Testing second-order perturbation theory for a quartic double well

A particle on the line has H = −d²/dx² + V with V = x⁴/5 − x³ + x² (ħ²/2m = 1). E₀ is its lowest energy. Let C be the energy through second order in P = x⁴/5 − x³. First order is too high and the second-order term is negative, which suggests E₀ ≥ C. Prove or refute this.

Bounds are rounded outwards (lower ones down, upper ones up). Gaps and percentages come from the rounded numbers as printed.

Without P the state is φ = e^(−x²/2), at energy 1. Averaging over the normalized φ², x is Gaussian with mean 0 and variance 1/2, so ⟨x⟩ = 0, ⟨x²⟩ = 1/2, ⟨x³⟩ = 0, ⟨x⁴⟩ = 3/4, ⟨x⁵⟩ = 0, ⟨x⁶⟩ = 15/8, ⟨x⁷⟩ = 0 and ⟨x⁸⟩ = 105/16. Then the first order is ⟨x⁴/5 − x³⟩ = 3/20. The correction gφ solves −g″ + 2xg′ = −x⁴/5 + x³ + 3/20, and matching powers gives g = −x⁴/40 + x³/6 − 3x²/40 + x/2. The second order is
  ⟨g(P − 3/20)⟩ = ⟨−x⁸/200 + 7x⁷/120 − 109x⁶/600 + 7x⁵/40 − 397x⁴/800 − x³/40 + 9x²/800 − 3x/40⟩ = −21/640 − 109/320 − 1191/3200 + 9/1600 = −37/50
so C = 1 + 3/20 − 37/50 = 41/100 = 0.41.

Take ψ = φ = e^(−(x − 5/2)²/2), so that ψ′/φ = 5/2 − x. Averaging over the normalized φ², x is Gaussian with mean 5/2 and variance 1/2, so ⟨x⟩ = 5/2, ⟨x²⟩ = 27/4, ⟨x³⟩ = 155/8 and ⟨x⁴⟩ = 937/16. Then
  kinetic = ⟨x² − 5x + 25/4⟩ = 27/4 − 25/2 + 25/4 = 1/2
  potential = ⟨x⁴/5 − x³ + x²⟩ = 937/80 − 155/8 + 27/4 = −73/80
and E₀ ≤ 1/2 − 73/80 = −33/80 < −0.41. That is less than C, so the claim is false.

A valid lower bound. For real W(x), integrating ‖ψ′ + Wψ‖² by parts gives H = A†A + U, with A = d/dx + W and U = V + W′ − W². As A†A ≥ 0, E₀ ≥ inf U, and a number lies under U if the difference can be written with no negative term. With W = bx² + ax, U = (1/5 − b²)x⁴ − (2ab + 1)x³ + (1 − a²)x² + 2bx + a, and inf U is largest near a = −0.783 and b = 0.309. For W = 3x²/10 − 4x/5,
  W′ = 3x/5 − 4/5 and W² = 9x⁴/100 − 12x³/25 + 16x²/25
  U = 11x⁴/100 − 13x³/25 + 9x²/25 + 3x/5 − 4/5
  U + 1 = 11x⁴/100 − 13x³/25 + 9x²/25 + 3x/5 + 1/5 = (11/100)(x² − 26x/11 − 7/6)² + (7/3300)(x − 11/7)² + 227/5040 ≥ 0
so E₀ ≥ −1.

So −1.00 ≤ E₀ ≤ −0.41, a gap of 45% of the zero-point energy (1.32). Numerically (uncertified) E₀ ≈ −0.511. On the same scale the lower bound misses it by 37%, and the upper by 7.7%. C = 0.41 lies above the numerical E₀ by 70% of that scale.